The spin of five strongly repelling electrons on a seven-site cluster with 14 bonds

The seven sites have one orbital each, and the 14 bonds are 1–2–3–4–5–6, 1–4, 1–5, 1–6, 1–7, 2–5, 3–5, 3–6, 3–7 and 5–7. The Hamiltonian is H = −t Σ hᵢⱼ + U Σ nᵢ↑nᵢ↓, where hᵢⱼ = Σσ (c†ᵢσ cⱼσ + h.c.) hops along a bond. Here t = 1, so energies are in units of t.

This finite Hubbard model holds five electrons, and E(S) is its lowest energy with total spin S. Which spin does the ground state have at large U, and from which U on can that be proved?

Each U that suffices for the proof is rounded up, as are bounds marked ≤. Ratios come from the printed numbers.

The one-electron levels are −4.2182, 0 (four times), 1.2997 and 2.9185. The fully polarized state fills the lowest five, for an energy of −4.2182 at any U. Let T be the hopping, P project on states with no doubly occupied site, and Q = 1 − P. At U = ∞ only PTP is left.

S | multiplets in P | in Q | lowest of T | lowest of PTP
1/2 | 105 | 385 | −8.4364 | −4.8240
3/2 | 84 | 140 | −8.4364 | −4.7584
5/2 | 21 | 0 | −4.2182 | −4.2182

The doublet wins at U = ∞, and since that state feels no repulsion, its energy E* ≈ −4.8240 is an upper bound at every U. For another spin, let γ be the height of PTP above E*, and κ the depth of T below E*, so that Q(H − E*)Q ≥ U − κ. With B = QTP, the Schur complement shows that this spin lies above E* once U > κ + ‖B(PTP − E*)⁻¹B†‖, and more crudely once U > κ + ‖B‖²/γ. For S = 3/2 the crude value is about 3.6124 + 22.37/0.0656. Keeping all of QHQ gives the exact U at which the spin passes E*. Each value is rounded up and verified (0.03 s in all), and covers every larger U. S = 5/2 has no states in Q, and stays above E*.

S | κ | γ | ‖B‖² | U that suffices: crude | with the resolvent | with all of QHQ
3/2 | 3.6124 | 0.0656 | 22.37 | 345 | 203 | 197

So the ground state is a doublet for every U ≥ 197. The crude test asks for 1.75 times that, and the resolvent for 1.03 times. The doublet's own energy is lower at finite U, and an upper bound found at one U holds for all smaller U. Using it in place of E* extends the proof a step at a time.

from U | E(1/2) ≤ | first other spin to reach it | proved down to U
197 | −4.9055 | 3/2 | 87.3
87.3 | −5.0053 | 3/2 | 51.7
51.7 | −5.1243 | 3/2 | 34.5
34.5 | −5.2631 | 3/2 | 24.7
24.7 | −5.4192 | 3/2 | 19.1
19.1 | −5.5696 | 3/2 | 15.9
15.9 | −5.6943 | 3/2 | 13.8
13.8 | −5.8007 | 3/2 | 12.4

Together these prove S = 1/2 for all U ≥ 12.4, where we stop. Uncertified values of E(S) − E*, for the spins that depend on U, are:

U | S = 1/2 | S = 3/2
5 | −1.927 | −1.965
10 | −1.249 | −1.193
20 | −0.717 | −0.557
50 | −0.310 | −0.189
100 | −0.159 | −0.063
200 | −0.080 | 0.001
500 | −0.032 | 0.040

Other electron numbers N < 7 go the same way.

N | E* | other S | κ | γ | ‖B‖² | U with the resolvent | with all of QHQ
2 | −6.8736 (S = 0) | 1 | −2.6554 | 2.6554 | 0.00 | 0 | 0
3 | −6.3818 (S = 1/2) | 3/2 | −2.1636 | 2.1636 | 0.00 | 0 | 0
4 | −5.9702 (S = 0) | 1 | 2.4662 | 0.2224 | 20.42 | 65 | 58.2
4 | the same | 2 | −1.7520 | 1.7520 | 0.00 | 0 | 0
6 | −3.3447 (S = 2) | 0 | 5.0917 | 0.5163 | 28.00 | 49.9 | 43
6 | the same | 1 | 5.0917 | 0.3061 | 28.00 | 93.4 | 86.6
6 | the same | 3 | −0.4262 | 0.4262 | 0.00 | 0 | 0